A donor in a parabolic wire and a transverse magnetic field

The confinement has ω_x = 0.25 and ω_z = 0.25, and B = 1 lies along z. In effective atomic units and without spin, H = ½(p + A)² + 0.03125x² + 0.03125z² − 1/r, with A = (0, x, 0). Enclose E, the second level with odd parity under (x, y) → (−x, −y) and even parity under z → −z, in the 3D continuum.

Bounds, including intermediate ones, are rounded outwards (lower ones down, upper ones up). Gaps and percentages come from the printed numbers.

Expanded, H = H₀ − 1/r with H₀ = ½p² + 0.53125x² + 0.03125z² + x p_y. Its normal modes have Ω⁴ − 1.0625Ω² = 0, or Ω = 0 and 1.0308; Ω = 0.25 along z. So its spectrum in the sector starts at E₀ ≈ 0.6404.

Giving 0.027p² to the attraction puts its level n = 2 at −0.125/0.054. Then H₀ − 0.027p² has Ω⁴ − 1.00513Ω² = 0, or Ω = 0 and 1.0026; Ω = 0.24316 along z, so it's at least 0.6228. Together, E ≥ −1.6921.

To prove E ≥ ε, show that H − ε has at most one negative eigenvalue. For a share t of the kinetic energy, write H − ε = [t(p² + λ²)/2 − 1/r] + W. The bracket is diagonal in the Sturmians, which are Coulomb functions with the common exponent λ and ⟨1/r⟩ = 1. Its entries are tλn − 1, with n = radial nodes + ℓ + 1, so only the first few are negative. If W ≥ 0, then W ≥ WP(PWP)⁻¹PW for any projector P (Aronszajn), and with P on a few Sturmians that leaves a finite matrix. For one function φ, with w = ⟨s, Wφ⟩ on each Sturmian s, the determinant changes sign, so that one negative eigenvalue is lifted, if ⟨φ, Wφ⟩ + Σw²/(tλn − 1) < 0. Sturmians left out of a table have w = 0.

Take t = 0.052, λ = 7 and ε = −0.7. Then H₀ − 0.026p² has Ω⁴ − 1.00725Ω² = 0, or Ω = 0 and 1.00362; Ω = 0.243413 along z, so it's at least 0.62351. That is at least ε + tλ²/2 = 0.574, so W ≥ 0. For the single Sturmian φ with nℓ, m = 2p, 1,
  Wφ = [13.272/r − 23.8 + 0.53125x² + 0.03125z² + x p_y]φ.
The table has each operator's element between s and φ at λ = 1. By scaling, w is their sum with the weights −23.8/7 = −3.4, 0.53125/7³ ≈ 0.0015488, 0.03125/7³ ≈ 9.1108e-5 and 1/7 ≈ 0.14286, plus 13.272 for s = φ.
s (nℓ, m) | overlap | x² | z² | x p_y | w | tλn − 1 | w²/(tλn − 1)
2p, 1 | 2 | 6 | 3 | 1 | 6.624 | −0.272 | −161.3
2p, −1 | 0 | −3 | 0 | 0 | −0.004646 | −0.272 | −7.9e-5
3p, 1 | −1 | −9 | −9/2 | −1/2 | 3.314 | 0.092 | 119.4
3p, −1 | 0 | 9/2 | 0 | −1/2 | −0.06446 | 0.092 | 0.045
4p, 1 | 0 | 9√10/5 | 9√10/10 | 0 | 0.009075 | 0.456 | 1.8e-4
4p, −1 | 0 | −9√10/10 | 0 | √10/10 | 0.04077 | 0.456 | 0.0036
4f, 3 | 0 | 6 | 0 | 3/2 | 0.2236 | 0.456 | 0.1096
4f, 1 | 0 | −4√15/5 | 8√15/5 | 0 | −0.004234 | 0.456 | 3.9e-5
4f, −1 | 0 | 2√15/5 | 0 | −√15/10 | −0.05293 | 0.456 | 0.0061
5p, 1 | 0 | −3√5/5 | −3√5/10 | 0 | −0.002139 | 0.82 | 5.6e-6
5p, −1 | 0 | 3√5/10 | 0 | 0 | 0.001039 | 0.82 | 1.3e-6
5f, 3 | 0 | −3√2/2 | 0 | 0 | −0.003286 | 0.82 | 1.3e-5
5f, 1 | 0 | √30/5 | −2√30/5 | 0 | 0.001497 | 0.82 | 2.7e-6
5f, −1 | 0 | −√30/10 | 0 | 0 | −8.483e-4 | 0.82 | 8.8e-7
The last column and ⟨φ, Wφ⟩ = 6.624 add up to −35 < 0. That lifts one of the two negative eigenvalues, so E ≥ −0.7.

Now P takes all Sturmians with n ≤ N. The upper bound is Rayleigh–Ritz's in the same shells, with its own λ, and both are checked in interval arithmetic.
N | functions | λ | t | lower | upper | gap/binding | seconds, given λ
2 | 2 | 7 | 0.052 | −0.7 | 1.8 | 8.6 | 0.01
3 | 4 | 5.5 | 0.051 | −0.15 | 1.7 | 6.3 | 0.01
4 | 10 | 5.5 | 0.042 | −0.01 | 0.75 | 2.6 | 0.02
6 | 28 | 4 | 0.043 | 0.282 | 0.50 | 0.75 | 0.02
8 | 60 | 4 | 0.0384 | 0.318 | 0.400 | 0.28 | 0.04
11 | 140 | 4 | 0.037 | 0.332 | 0.360 | 0.096 | 0.07
15 | 336 | 4 | 0.0358 | 0.3422 | 0.3494 | 0.025 | 0.7
17 | 480 | 4 | 0.0354 | 0.3450 | 0.3488 | 0.013 | 2
With E₀ ≈ 0.64039, the binding energy obeys 0.2915 ≤ E₀ − E ≤ 0.2954, and relative gaps use its lower end. The earlier lower bounds fall short of the best upper one by 700% (shared kinetic energy) and 360% (one-function projection).

Keeping only the lowest angular momenta, at N = 11 and the same λ, with t searched afresh:
max ℓ | its weight in ψ at N = 17 (uncertified) | lower | upper
1 | 0.4029 | none found | 1.302
3 | 0.4466 | 0.274 | 0.51
5 | 0.1229 | 0.325 | 0.396
7 | 0.0228 | 0.332 | 0.367

The best Ritz function's moments (uncertified) are ⟨1/r⟩ ≈ 0.356, ⟨x²⟩ ≈ 1.94, ⟨y²⟩ ≈ 6.47, ⟨z²⟩ ≈ 1.63 and ⟨L_z⟩ ≈ −1.34.

Other levels, bounded the same way:
sector | level | lower | upper | level − E ≥ | ≤
even m, even in z | 1 | −0.29391 | −0.29385 | −0.64271 | −0.63885
even m, odd in z | 1 | 0.42637 | 0.42657 | 0.07757 | 0.08157
odd m, odd in z | 1 | 0.5397 | 0.5416 | 0.1909 | 0.1966
odd m, even in z | 1 | 0.13259 | 0.13336 | −0.21621 | −0.21164

Varying a factor on the confining frequencies:
factor | E₀ | binding at least | at most
0.7 | 0.5951 | 0.3089 | 0.3154
1 | 0.6404 | 0.2915 | 0.2954
1.4 | 0.7047 | 0.2630 | 0.2685